A gap from dropping squares of the density: the out-of-plane π electrons of the molecule C#CN=N with its C2–N3 bond stretched to 2.45 Å

The molecule C₂H₂N₂ (SMILES C#CN=N, with its heavy atoms numbered from the left), with its C2–N3 bond stretched from 1.31 to 2.45 Å. Bond lengths in Å: C1–C2 1.21; N3–N4 1.22. We keep 4 electrons in 4 localized RHF/6-31G* orbitals, and freeze the other 24. Filled in the mean field: 1 = π(N3–N4), 2 = π(C1–C2). Empty: 3 = π*(N3–N4), 4 = π*(C1–C2).
H = Σ h_pq E_pq + ½ Σ (pq|rs) (E_pq E_rs − δ_qr E_ps), where E_pq = a†_p↑ a_q↑ + a†_p↓ a_q↓. It is defined by these rounded integrals, in millihartree, with h_pq = h_qp and (pq|rs) = (qp|rs) = (rs|pq). Any others are small, and are set to zero.
h11 = −1474, h22 = −1123, h33 = −1144, h44 = −772, h12 = −6, h13 = −32, h14 = −2, h23 = −6, h24 = 47, h34 = 8
(11|11) = 547, (11|22) = 150, (11|33) = 552, (11|44) = 156, (22|22) = 478, (22|33) = 153, (22|44) = 482, (33|33) = 586, (33|44) = 160, (44|44) = 515
(13|13) = 176, (23|23) = 1, (24|24) = 134
(11|13) = −5, (11|14) = 7, (11|23) = 11, (11|24) = −26, (11|34) = 3, (22|12) = −1, (22|13) = 19, (22|14) = −3, (22|23) = −11, (22|24) = 5, (22|34) = 1, (33|13) = 10, (33|14) = 7, (33|23) = 12, (33|24) = −27, (33|34) = 4, (44|12) = −1, (44|13) = 21, (44|14) = −3, (44|23) = −11, (44|24) = −8, (44|34) = 1
(12|13) = 5, (12|24) = −2, (13|14) = 1, (13|24) = −6, (13|34) = 4, (23|24) = −1, (24|34) = −5

The aim is a proved window on the lowest singlet level, with a gap that comes from an operator below H whose levels can be written down. The exact low levels and their states were computed first, by diagonalization. No proof relies on them, but they were used to pose the problem, and help to choose where to start, which bounds to try or keep and when to stop. A ket such as |2ud0⟩ is the normalized, spin-adapted configuration with those occupations n1, n2, …, where u and d are single electrons that raise and lower the running spin by ½ (Condon–Shortley phases, creators in orbital order). Numbers are shown rounded, so 0.00 need not be exactly zero, and bounds are rounded outwards. Any number whose inputs aren't all shown comes from unrounded values, and a list of the lowest or largest may stop within a tie.

Setting up
E₁ ≤ E₂ ≤ … are the levels of H on the 20 singlet configurations of 4 electrons.
Measure energies from ⟨2200|H|2200⟩ = 2h11 + 2h22 + (11|11) + (22|22) + 4(11|22) = −2·1474 − 2·1123 + 547 + 478 + 4·150 = −3569. The mean field of |2200⟩, F_pq = h_pq + Σ_r n_r [(pq|rr) − ½(pr|rq)], has F11 = −627, F22 = −345, F33 = 89, F44 = 370 and F34 = 16, with the rest at most 7 in size.
The lowest diagonal energies:
  |2200⟩ at 0
  ⟨2ud0|H|2ud0⟩ = F33 − F22 − (22|33) + 2(23|23) = 89 + 345 − 153 + 2 = 283 (π(C1–C2) → π*(N3–N4))
  ⟨2u0d|H|2u0d⟩ = F44 − F22 − (22|44) + 2(24|24) = 370 + 345 − 482 + 2·134 = 501 (π(C1–C2) → π*(C1–C2))
  ⟨u2d0|H|u2d0⟩ = F33 − F11 − (11|33) + 2(13|13) = 89 + 627 − 552 + 2·176 = 516 (π(N3–N4) → π*(N3–N4))

A trial state for E₁
Let ψ be the normalized lowest state in a trial space of selected configurations, with the mean μ (an upper bound), the residual r = (H − μ)ψ and the variance σ² = |r|². Select |2200⟩. Then μ = 0.0 and σ² = 49100. Adding a configuration f, with residual r and Δ = H_ff − μ, should lower μ by the second-order gain √(Δ²/4 + r²) − Δ/2 ≈ r²/Δ. Each addition cancels its share of σ², but brings new residuals.
Candidates to add:
  |2002⟩ (π(C1–C2)² → π*(C1–C2)²): r = 134, Δ = 763, gain 23, share 37%
  |0220⟩ (π(N3–N4)² → π*(N3–N4)²): r = 176, Δ = 709, gain 41, share 63%
Add both. Then μ = −61.9 and σ² = 3380. If the first level is E and the second is at least β > μ, then ⟨(H − E)(H − β)⟩ ≥ 0 gives Temple's bound E ≥ μ − σ²/(β − μ), whose last term is the loss.

Dropping every square
For any occupations ν, put ρ_pp = n_p − ν_p and, for p < q, ρ_pq = E_pq + E_qp. With a and b running over these pairs, H = c + Σ u_a ρ_a + W, where W = ½ Σ (a|b) ρ_a ρ_b and u_pq = h_pq + Σ_r [ν_r (pq|rr) − ½(pr|rq)]. Any part of W with a positive definite matrix is a sum of squares and can be dropped, as in Onsager's argument.
Take ν from |2200⟩, so that u_pq = F_pq + ½ Σ_r (ν_r − 1)(pr|rq):
  u11 = −627 + ½(547 − 176) = −441.5
  u22 = −345 + ½(478 − 1 − 134) = −173.5
  u33 = 89 + ½(176 + 1 − 586) = −115.5
  u44 = 370 + ½(134 − 515) = 179.5
  u12 = −7.5, u13 = −6.5, u14 = 3, u23 = −6.5, u24 = 6.5, u34 = 13.5
There W has the mean ½ Σ (pq|pq)⟨ρ_pq²⟩ = 176 + 1 + 134 = 311, so c = −311. The rounded matrix (a|b) is positive definite, by an exact check, once 0.5 is added to each (pq|pq) with p < q. As ρ_pq² ≤ 4, this shows that W ≥ −½·0.5·4·6 = −6. That leaves the one-electron operator 913 + Σ u_pq E_pq. Rotating the orbitals to diagonalize u turns its diagonal into −441.9, −174.1, −115.2 and 180.2. The lowest fillings in this sector:
  2200, one singlet: 913 − 2·441.9 − 2·174.1 = −319.0
  2110, one singlet: −319.0 + 174.1 − 115.2 = −260.1
  2020, one singlet: −319.02 + 2·174.1 − 2·115.2 = −201.2
So E₁ ≥ −320 and E₂ ≥ −261. With β = −261, which isn't above μ, there's no bound yet.

Keeping squares within bonds
To keep more, split the orbitals into pieces, and keep back from W some squares within single pieces. Borrow ½ε ρ_pq² for each pair across pieces, with ε the least whole number that makes the rest positive definite given Σ ρ_pp = 0. For such a pair u ρ_pq − ½ε ρ_pq² ≥ −(|u| + ε) m, where m can be n_p + n_q, 2 or 4 − n_p − n_q, and we take these for ν_p + ν_q below, at and above 2. What remains is a sum of independent pieces, whose levels add.
The pieces are (1,3) and (2,4). With nothing kept, ε = 1 and level 2 is β = −299, with three electrons in (1,3) and one electron in (2,4). Each round scans a grid of multiples for each square, and a grid of changes to all of them at once. Each row is the best of one scan.
Changing these multiples of squares, with any others as they were (a negative one is borrowed):
  70ρ13²: ε = 2, β = −235
  55ρ24²: ε = 2, β = −250
  150(ρ11 + ρ33)²: ε = 1, β = −149
  60ρ13², 60ρ24² and 50(ρ11 + ρ33)²: ε = 5, β = −153
Keep 150(ρ11 + ρ33)². Level 2 then has three electrons in (1,3) and one electron in (2,4).
Changing these multiples of squares:
  70ρ13²: ε = 2, β = −85
  55ρ24²: ε = 2, β = −100
  100(ρ11 + ρ33)²: ε = 1, β = −199
  60ρ13², 60ρ24² and 200(ρ11 + ρ33)²: ε = 6, β = −9
Keep 60ρ13², 60ρ24² and 200(ρ11 + ρ33)². Level 2 then has three electrons in (1,3) and one electron in (2,4).
Changing these multiples of squares:
  70ρ13²: ε = 6, β = 1
  50ρ24²: ε = 2, β = 5
  150(ρ11 + ρ33)²: ε = 5, β = −53
Keep 50ρ24². Level 2 then has three electrons in (1,3) and one electron in (2,4).
Changing these multiples of squares:
  75ρ13²: ε = 3, β = 14
  55ρ24²: ε = 3, β = 4
  150(ρ11 + ρ33)²: ε = 2, β = −45
  65ρ13², 55ρ24² and 250(ρ11 + ρ33)²: ε = 3, β = 59
Keep 65ρ13², 55ρ24² and 250(ρ11 + ρ33)². Level 2 then has three electrons in (1,3) and one electron in (2,4).
Keeping 65ρ13² + 55ρ24² + 250(ρ11 + ρ33)², an exact check allows ε = 3. The pairs across pieces take c to −342 and the u_pp to −431, −163, −132 and 163. Each piece's levels, for 0, 1, 2, … electrons:
  (1,3): 1862; 746, 1045; singlets 103, 559, 756 and triplet 299; 183, 482; 736
  (2,4): 326; 218, 544; singlets 92, 546, 781 and triplet 326; 218, 544; 326
The lowest sums that can be a singlet:
  nothing excited: −342 + 102.9 + 91.8 = −147.3
  three electrons in (1,3) and one electron in (2,4): −342 + 182.86 + 217.87 = 58.7
  the triplet of (1,3) and the triplet of (2,4): −342 + 299 + 326 = 283.0
So E₁ ≥ −148 and E₂ ≥ 58. With β = 58, E₁ ≥ −61.9 − 3380/120 = −90.1.
Keeping the Coulomb terms was also tried, and gives β = −54 in the best try (computed), so it isn't used. Treating the lowest few configurations exactly was also tried, and gives β = 261 in the best try (computed), but the simpler bounds above are kept.

Improving the trial state for E₁
Candidates to add:
  |0022⟩ (π(N3–N4)² π(C1–C2)² → π*(N3–N4)² π*(C1–C2)²): r = −0.22·134 − 0.156·176 = −57, Δ = 1540, gain 2.1, share 96%
Add it. Then μ = −64.13 and σ² = 141. So E₁ ≥ −64.126 − 141/122 = −65.29.

Result
So E₁ lies in [−65.29, −64.12], a window of 1.17. Diagonalization gives E₁ = −64.293 and E₂ = 276 (computed).
Temple's loss with each β, for the states with σ² = 3380 and 141:
  no squares kept, β = −261: no bound
  squares within bonds, β = 58: 28 and 1.2
  the exact E₂, β = 276: 10 and 0.41

A second case: two C–C π bonds of the molecule C#CN=N

The molecule C₂H₂N₂ (SMILES C#CN=N, with its heavy atoms numbered from the left). It lies in the xy plane. Bond lengths in Å: C1–C2 1.21. We keep 4 electrons in 4 localized RHF/cc-pVDZ orbitals, and freeze the other 24. Filled in the mean field: 1 = πz(C1–C2), 2 = π(C1–C2). Empty: 3 = πz*(C1–C2), 4 = π*(C1–C2).
Now H has these integrals:
h11 = −1760, h22 = −1766, h33 = −1401, h44 = −1380, h13 = 6, h24 = 26
(11|11) = 468, (11|22) = 434, (11|33) = 475, (11|44) = 443, (22|22) = 482, (22|33) = 449, (22|44) = 481, (33|33) = 513, (33|44) = 471, (44|44) = 513
(12|12) = 19, (13|13) = 130, (14|14) = 13, (23|23) = 14, (24|24) = 131, (34|34) = 20
(11|13) = −17, (11|24) = −16, (22|13) = 6, (22|24) = 5, (33|13) = 8, (33|24) = 5, (44|13) = −15, (44|24) = −20
(12|14) = −2, (12|23) = 1, (12|34) = 17, (13|24) = 104, (14|23) = 13, (14|34) = −2, (23|34) = 1

The aim is a proved window on the lowest singlet level of one symmetry, with a gap that comes from an operator below H whose levels can be written down. Again the exact levels and states were used to pose the problem, and help to choose the symmetry, where to start, which bounds to try or keep and when to stop.

Setting up
Every term of H conserves the parity of n2 + n4. E₁ ≤ E₂ ≤ … are the levels of H on the 12 singlet configurations of 4 electrons with n2 + n4 even.
Measure energies from ⟨2200|H|2200⟩ = 2h11 + 2h22 + (11|11) + (22|22) + 4(11|22) − 2(12|12) = −2·1760 − 2·1766 + 468 + 482 + 4·434 − 2·19 = −4404. The mean field of |2200⟩ has F11 = −443, F22 = −435, F33 = 303 and F44 = 324, with the rest at most 1 in size.
The lowest diagonal energies:
  |2200⟩ at 0
  ⟨u2d0|H|u2d0⟩ = F33 − F11 − (11|33) + 2(13|13) = 303 + 443 − 475 + 2·130 = 531 (πz → πz*)
  ⟨2u0d|H|2u0d⟩ = F44 − F22 − (22|44) + 2(24|24) = 324 + 435 − 481 + 2·131 = 540 (π → π*)
  |2020⟩ at 703, |udud⟩ at 745, |0202⟩ at 769

A trial state for E₁
Select |2200⟩. Then μ = 0.0 and σ² = 73000.
Candidates to add:
  |2002⟩ (π² → π*²): r = 131, Δ = 851, gain 20, share 24%
  |uudd⟩ (πz π → πz* π*): r = −158, Δ = 955, gain 25, share 34%
  |udud⟩: r = −117, Δ = 745, gain 18, share 19%
  |0220⟩ (πz² → πz*²): r = 130, Δ = 833, gain 20, share 23%
Add them all. Then μ = −57.5 and σ² = 3740.

Dropping every square
Take ν from |2200⟩, so that u_pq = F_pq + ½ Σ_r (ν_r − 1)(pr|rq):
  u11 = −443 + ½(468 + 19 − 130 − 13) = −271
  u22 = −435 + ½(19 + 482 − 14 − 131) = −257
  u33 = 303 + ½(130 + 14 − 513 − 20) = 108.5
  u44 = 324 + ½(13 + 131 − 20 − 513) = 129.5
  u13 = −11, u24 = 12
There W has the mean ½ Σ (pq|pq)⟨ρ_pq²⟩ = 130 + 13 + 14 + 131 = 288, so c = −288. The matrix (a|b) is positive definite, by an exact check, so W ≥ 0. That leaves the one-electron operator 768 + Σ u_pq E_pq. Rotating the orbitals within each symmetry to diagonalize u turns its diagonal into −271.3, −257.4, 108.8 and 129.9. The lowest fillings in this sector:
  2200, one singlet: 768 − 2·271.3 − 2·257.4 = −289.4
  1210, one singlet: −289.38 + 271.32 + 108.82 = 90.8
  2101, one singlet: −289.4 + 257.4 + 129.9 = 97.9
So E₁ ≥ −290 and E₂ ≥ 90. With β = 90, E₁ ≥ −57.5 − 3740/147.5 = −82.9.

Keeping squares within bonds
The pieces are (1,3) and (2,4). With nothing kept, ε = 0 and level 2 is β = 77, with three electrons in (1,3) and one electron in (2,4).
Changing these multiples of squares:
  20(ρ13 + 0.1(ρ33 − ρ11))²: ε = 0, β = 97
  20(ρ24 − 0.1(ρ44 − ρ22))²: ε = 0, β = 97
  25(ρ11 + ρ33)²: ε = 0, β = 91
  10(ρ13 + 0.1(ρ33 − ρ11))², 10(ρ24 − 0.1(ρ44 − ρ22))² and 25(ρ11 + ρ33)²: ε = 0, β = 122
Keep 10(ρ13 + 0.1(ρ33 − ρ11))², 10(ρ24 − 0.1(ρ44 − ρ22))² and 25(ρ11 + ρ33)². Level 2 then has three electrons in (1,3) and one electron in (2,4).
Changing these multiples of squares:
  15(ρ13 + 0.1(ρ33 − ρ11))²: ε = 0, β = 128
  15(ρ24 − 0.1(ρ44 − ρ22))²: ε = 0, β = 128
  10(ρ11 + ρ33)²: ε = 0, β = 107
Keep 15(ρ24 − 0.1(ρ44 − ρ22))². Level 2 then has three electrons in (1,3) and one electron in (2,4). Another round finds nothing worth keeping.
Keeping 10(ρ13 + 0.1(ρ33 − ρ11))² + 15(ρ24 − 0.1(ρ44 − ρ22))² + 25(ρ11 + ρ33)², an exact check allows ε = 0. The pairs across pieces take c to −288 and the u_pp to −271, −257, 108.5 and 129.5. Each piece's levels, for 0, 1, 2, … electrons:
  (1,3): 642; 306, 687; singlets 19, 420, 781 and triplet 380; 143, 524; 317
  (2,4): 515; 272, 660; singlets 28, 447, 807 and triplet 387; 145, 532; 260
The lowest sums that can be a singlet:
  nothing excited: −288 + 19.082 + 28.465 = −240.45
  three electrons in (1,3) and one electron in (2,4): −288 + 143.5 + 272 = 127.5
  the second singlet of (1,3): −288 + 420.1 + 28.5 = 160.6
So E₁ ≥ −241 and E₂ ≥ 127. With β = 127, E₁ ≥ −57.504 − 3745/184.5 = −77.9.
Keeping the Coulomb terms was also tried, and gives β = 56 in the best try (computed), so it isn't used. Treating the lowest few configurations exactly was also tried, and gives β = 335 in the best try (computed), but the simpler bounds above are kept.

Improving the trial state for E₁
Candidates to add:
  |2020⟩: r = 0.977·14 − 0.12·20 − 0.12·19 + 0.099·21 + … = 13.3, Δ = 761, gain 0.23, share 5%
  |0202⟩: r = 0.977·13 − 0.12·20 − 0.12·19 + 0.099·21 + … = 12.3, Δ = 827, gain 0.18, share 4%
  |0022⟩ (πz² π² → πz*² π*²): r = −0.116·131 − 0.115·130 − 0.091·158 − 0.099·117 = −56, Δ = 1770, gain 1.8, share 84%
Add |0022⟩, the best one of these for the window. Then μ = −59.34 and σ² = 603. So E₁ ≥ −59.34 − 603/186.3 = −62.58. Instead, |2020⟩ gives μ = −57.74, σ² = 3589, E₁ ≥ −77.17; |0202⟩ gives μ = −57.688, σ² = 3612.6, E₁ ≥ −77.25. From here, aim for a window of at most 2 on E₁.
The largest |r| are 14 on |2020⟩, 13 on |0202⟩ and 9.2 on |2u0d⟩. A cut on |r| at 5 was tried but passed over, for making a trial state all but exact. Add all above 10, which takes the trial space from six to eight configurations. Then μ = −59.79 and σ² = 247. So E₁ ≥ −59.786 − 247/187 = −61.11.

Result
So E₁ lies in [−61.11, −59.78], a window of 1.33. Diagonalization gives E₁ = −60.208 and E₂ = 337 (computed).
Temple's loss with each β, for the states with σ² = 3740 and 247:
  no squares kept, β = 90: 25 and 1.6
  squares within bonds, β = 127: 20 and 1.3
  the exact E₂, β = 337: 9.5 and 0.62